Weighted clusters for the SU(5) Heisenberg model on the stacked honeycomb lattice, J = (1, 1)

SU(5) spins, each with five colours, sit on the infinite stacked honeycomb lattice (identical layers directly above each other). Its 3D cell has two sites (A1, A2), and A2(−1,0,0) is A2 shifted by (−1,0,0) cells. Each cell's five bonds form two symmetry classes:
class 1, J₁ = 1: A1–A2, A1–A2(−1,0,0), A1–A2(0,−1,0) (in a layer, making sheets)
class 2, J₂ = 1: A1–A1(0,0,1), A2–A2(0,0,1) (between layers, making chains)
H = Σ J Pᵢⱼ counts each bond once. Pᵢⱼ swaps two sites' colours. Bound the ground-state energy per site, e.

Bounds are rounded outwards (lower ones down, upper ones up), and a tiny safety margin can shift even round values. Unless stated otherwise, gaps and percentages come from the printed numbers.

Let p₁, p₂ be the means of ⟨P⟩ over each class. Then e = 1.5 p₁ + p₂. The contents of Young diagrams with at most five rows show 3p₁ + 2p₂ ≥ −4 on a five-arm star (A1, A2, A1(0,0,1), A1(0,0,−1), A2(−1,0,0), A2(0,−1,0)). Multiplying by 0.5 gives e ≥ −2.0000.

Any state bounds e from above. These repeat a unit along the given cell vectors, perhaps with commuting or disjoint gates on top, so that interval arithmetic can evaluate them on the infinite lattice.
optimized unit | repeated by | e ≤
four unentangled spins | (1,0,0) (0,1,0) (0,0,2) | 10⁻⁶
one 6-site cluster | (1,0,0) (0,1,1) (0,1,−2) | −0.7205
one 6-site cluster joined by three 2-site gates | (1,0,0) (0,1,1) (0,1,−2) | −0.7735

For Anderson's cluster bound, spread one cell's total couplings, 3 for p₁ and 2 for p₂, over the matching terms in a cluster, to make an operator W. Averaged over its symmetry copies, ⟨W⟩ = 2e in the ground state, so e ≥ λ/2 for its lowest eigenvalue λ. The weights can be tuned, and other terms added with weights that cancel over equivalent places, since neither changes that average. These are four of 20 clusters tried with tuned weights, each the best trade-off of bound and simplicity in its size range, except III, picked as a weaker contrast:
I, a class-2 bond with one of its eight neighbours: A1, A1(0,0,1), A2
II, a class-2 bond with five of its eight neighbours: A1, A1(0,0,1), A2(−1,0,0), A2(0,−1,0), A2(−1,0,1), A2(0,−1,1), A2
III, A1 with four of its five neighbours and two further sites: A1, A2(−1,0,0), A2(0,−1,0), A1(0,0,1), A1(0,0,−1), A1(1,−1,0), A1(−1,1,0)
IV, a class-2 bond with seven of its eight neighbours: A1, A1(0,0,1), A2, A2(0,0,1), A2(−1,0,0), A2(0,−1,0), A2(−1,0,1), A2(0,−1,1), A1(0,0,−1)

The table has certified lower bounds on e, with the number of free weights in brackets. The gap is from a row's best bound to the best trial state's energy, relative to 1.2735, that state's depth below the infinite-temperature energy 0.5.
cluster | sites | bonds by class | equal weights | tuned weights | added pair terms | added three-site terms | gap | seconds
I | 3 | 1+1 | −2.5001 | none free | none free | not run | 136% | <0.1
II | 7 | 5+3 | −1.9615 | −1.9423 (3) | −1.9122 (8) | −1.9043 (22) | 89% | 0.8
III | 7 | 4+2 | −2.1830 | −2.1496 (1) | −2.1496 (2) | −2.1496 (4) | 108% | 0.5
IV | 9 | 6+5 | −1.8003 | −1.6863 (3) | −1.6470 (6) | not run | 69% | 2
On IV, tuned weights close 11% of the gap from −1.8003 and added pair terms 3.8%.

Number the sites of IV from 1 to 9. Each row's terms share its weight evenly.
for | terms | equal weight | mean in a ground state of that W | tuned weight
p₁ | 1–3, 1–5, 1–6 | 1.5 | −0.861 | 1.57
p₁ | 2–4, 2–7, 2–8 | 1.5 | −0.860 | 1.43
p₂ | 1–2 | 0.4 | −0.014 | 0.981
p₂ | 1–9 | 0.4 | −0.981 | 0.212
p₂ | 3–4, 5–7, 6–8 | 1.2 | −0.517 | 0.807
Equal weights let p₂ be −0.981 on 1–9 but −0.014 on the equivalent 1–2. Tuning gives these two terms the weights 0.21 and 0.98, and both means become −0.555 in a mixture of the tuned W's lowest states. For the Young diagrams [3,2,2,1,1], [4,2,1,1,1], [2,2,2,2,1], [3,3,1,1,1], [3,2,2,2], W's lowest levels are −3.3730, −3.3724, −3.3724, −3.3663, −3.0823, and no other sector goes below the least of them. With these rounded weights, interval Cholesky factorization proves W ≥ −3.3730, so e ≥ −1.6865. The table's −1.6863 comes from a separate certificate, with the weights tuned to seven decimals.

That optimum still tells apart operators that the lattice makes equivalent. Added terms equalize the sets (a) and (b) in turn.
set | added terms | mean just before its turn | weight
(a) | P on 1–4, 1–7, 1–8 | −0.064 | 0.39
(a) | P on 2–3, 2–5, 2–6 | −0.068 | −0.02
(a) | P on 3–9, 5–9, 6–9 | −0.529 | −0.37
(b) | P on 3–5, 3–6, 5–6 | −0.418 | −0.13
(b) | P on 4–7, 4–8, 7–8 | −0.314 | 0.13
The five earlier weights are now 2.21, 0.79, 0.84, 0.75, 0.41. With this rounding, W ≥ −3.2951, so e ≥ −1.6476, a gain of 0.0389. With unrounded weights, the two steps bring 91% and 9% of the gain. The table's −1.6470 comes from a separate certificate, with the weights tuned to seven decimals.

The best lower bound is the table's entry for IV with added pair terms, whose certificate isn't printed. So −1.6470 ≤ e ≤ −0.7735, which is 0.7735 to 1.6470 below the unentangled state's 0.
uncertified mean | optimum of cluster IV | best trial state | difference × coefficient in e
p₁ | −0.7042 | −0.2793 | 0.6374
p₂ | −0.5907 | −0.3546 | 0.2361
The last column adds up to 0.8735, which is cluster IV's gap.

Retuning cluster II, without added terms, at other values of J₂ gives these bounds, beside its uncertified means:
J₂ | e ≥ | p₁ | p₂
0.25 | −1.5183 | −0.99 | −0.16
0.5 | −1.5835 | −0.93 | −0.37
0.75 | −1.7203 | −0.75 | −0.80
1.25 | −2.1809 | −0.65 | −0.97
1.5 | −2.4246 | −0.64 | −0.98
2 | −2.9174 | −0.62 | −0.99
Used as a trial state at another J₂, the original ground state has energy e + (p₂)(J₂ − 1), which can't be below that row's bound. Since e ≤ −0.7735, J₂ = 0.25 gives p₂ ≤ (−1.5183 + 0.7735)/(−0.75) ≤ 0.994.